Freezing one spin at a time: a lower bound for a 14-site piece of the square lattice in the Hubbard model

The sites, with one orbital each, lie on a square grid:

 1   2   3   4   5
 6   7       8   9
    10  11  12
    13  14

The 17 nearest-neighbour bonds are 1–2–3–4–5, 6–7, 8–9, 10–11–12, 13–14, 1–6, 2–7, 4–8, 5–9, 7–10, 8–12, 10–13 and 11–14. The Hamiltonian is H = −t Σ hᵢⱼ + U Σ nᵢ↑nᵢ↓, where hᵢⱼ = Σσ (c†ᵢσ cⱼσ + h.c.) hops along a bond. Here t = 1 and U = 3, so energies are in units of t.

We bound E₀, the lowest energy of this finite lattice model with 12 electrons, from below using only 14×14 matrices.

Bounds are rounded outwards (lower ones down, upper ones up), unless marked “about”. Gaps and percentages come from the printed numbers.

The one-electron levels are ±2.526, ±2.176, ±2.015, ±0.967, ±0.829, ±0.451 and 0 (twice), so 12 free electrons close a shell below a gap of 0.451. Minimizing the one-body part and the interaction separately gives about −17.93. From above, the best determinant found, which breaks spin symmetry with |n↑ − n↓| up to 0.67, gives −10.674 and a matrix-product state of bond dimension 200 gives E₀ ≤ −12.060, a correlation energy of 1.386.

Every multiplet has a state with six electrons of each spin. Write H = H↑ + H↓, where H↑ has the up spins' one-body terms and half of the interaction. The down electrons don't move in H↑ (a Falicov–Kimball model), so its minimum is found by freezing them on six sites, raising those by 1.5, and filling the lowest six levels. H↓ has the same minimum. There are 3,003 patterns, in 1,519 symmetry classes, and all were bounded in interval arithmetic in 0.09 s. These are the lowest eight and the highest two. A bond is cut if just one of its ends holds a frozen electron.

frozen on | equivalent patterns | bonds cut | moving electrons there | energy ≥
{2, 5, 6, 8, 11, 13} | 2 | 15 | 1.19 | −6.4868
{2, 4, 5, 6, 11, 13} | 2 | 13 | 1.17 | −6.4780
{2, 4, 5, 6, 8, 13} | 2 | 11 | 1.18 | −6.4618
{1, 5, 6, 8, 11, 13} | 2 | 12 | 1.07 | −6.4610
{1, 2, 4, 9, 11, 13} | 2 | 13 | 1.15 | −6.4502
{2, 3, 5, 6, 8, 13} | 2 | 12 | 1.10 | −6.4489
{1, 4, 7, 9, 11, 13} | 2 | 15 | 1.14 | −6.4467
{2, 4, 6, 8, 9, 13} | 2 | 11 | 1.19 | −6.4432
{2, 3, 4, 7, 8, 10} | 2 | 7 | 1.78 | −5.6250
{2, 3, 4, 7, 10, 11} | 2 | 7 | 1.79 | −5.6238

With {2, 5, 6, 8, 11, 13} frozen, the filled levels are −2.018, −1.680, −1.372, −0.649, −0.482 and −0.286, and the next is 0.487. No pattern cuts more than its 15 bonds. Before rounding, the filled levels add up to the table's first energy, so E₀ ≥ 2×(−6.4868) = −12.9736. That closes 84% of the distance from −17.93 to the upper bound and leaves 66% of the correlation energy.

Nothing yet makes the frozen and the moving electrons share one density, as the two spins do at Sᶻ = 0 in any multiplet. Adding Σ wᵢ(nᵢ↑ − nᵢ↓) to H↑ and subtracting it from H↓ leaves H unchanged, and keeps the halves mirror images. A moving electron now pays wᵢ and a frozen one −wᵢ. The table gives mean densities per spin and site for the pattern above, each rounded on its own, and tuned values of w, with w₁ = 0.

equivalent sites | frozen | moving | trial state | w
1, 14 | 0 | 0.67 | 0.47 | 0
2, 11 | 1 | 0.22 | 0.39 | 0.02
3, 12 | 0 | 0.65 | 0.44 | 0.06
4, 8 | 1/2 | 0.35 | 0.39 | 0.02
5, 9 | 1/2 | 0.42 | 0.40 | −0.02
6, 13 | 1 | 0.17 | 0.43 | −0.02
7, 10 | 0 | 0.52 | 0.48 | 0.03

lowest patterns now | bonds cut | filled levels' sum ≥ | Σw over the pattern | energy ≥
{1, 5, 7, 8, 10, 14} | 13 | −6.3555 | 0.06 | −6.4155
{2, 3, 5, 6, 8, 12} | 10 | −6.2945 | 0.12 | −6.4145
{1, 4, 9, 11, 12, 13} | 12 | −6.3474 | 0.06 | −6.4074
{2, 3, 5, 6, 8, 11} | 13 | −6.3252 | 0.08 | −6.4052
{2, 3, 5, 6, 8, 13} | 12 | −6.3611 | 0.04 | −6.4011
{1, 3, 4, 9, 11, 13} | 12 | −6.3390 | 0.06 | −6.3990

So E₀ ≥ 2×(−6.4155) = −12.8310, and the gap shrinks by 16%, to 56% of the correlation energy. For other U and electron numbers N the same steps give:

U | N | a lowest pattern at w = 0 | bonds cut | E₀ ≥ | with tuned w | E₀ ≤ (determinant)
−4 | 12 | {2, 4, 6, 9, 10, 12} | 15 | −33.547 | −33.510 | −30.814
0.5 | 12 | {2, 5, 6, 8, 11, 13} | 15 | −16.862 | −16.711 | −16.616
2 | 12 | {2, 5, 6, 8, 11, 13} | 15 | −14.288 | −14.042 | −12.737
4 | 12 | {1, 3, 5, 6, 8, 13} | 11 | −11.991 | −11.866 | −9.140
8 | 12 | {1, 3, 6, 12, 13, 14} | 8 | −9.948 | −9.638 | −6.185
16 | 12 | {1, 2, 3, 6, 12, 14} | 7 | −8.725 | −8.448 | −5.149
3 | 6 | {3, 6, 12} | 6 | −12.550 | −12.176 | −11.415
3 | 8 | {1, 5, 12, 13} | 8 | −13.773 | −13.494 | −12.177
3 | 10 | {1, 5, 6, 13, 14} | 6 | −13.993 | −13.585 | −11.699
3 | 14 | {1, 3, 5, 7, 8, 11, 13} | 17 | −11.606 | −11.606 | −9.151
3 | 16 | {1, 3, 5, 7, 8, 10, 12, 14} | 15 | −6.974 | −6.831 | −4.674
3 | 18 | {2, 3, 4, 5, 7, 8, 10, 11, 12} | 6 | −1.993 | −1.585 | 0.301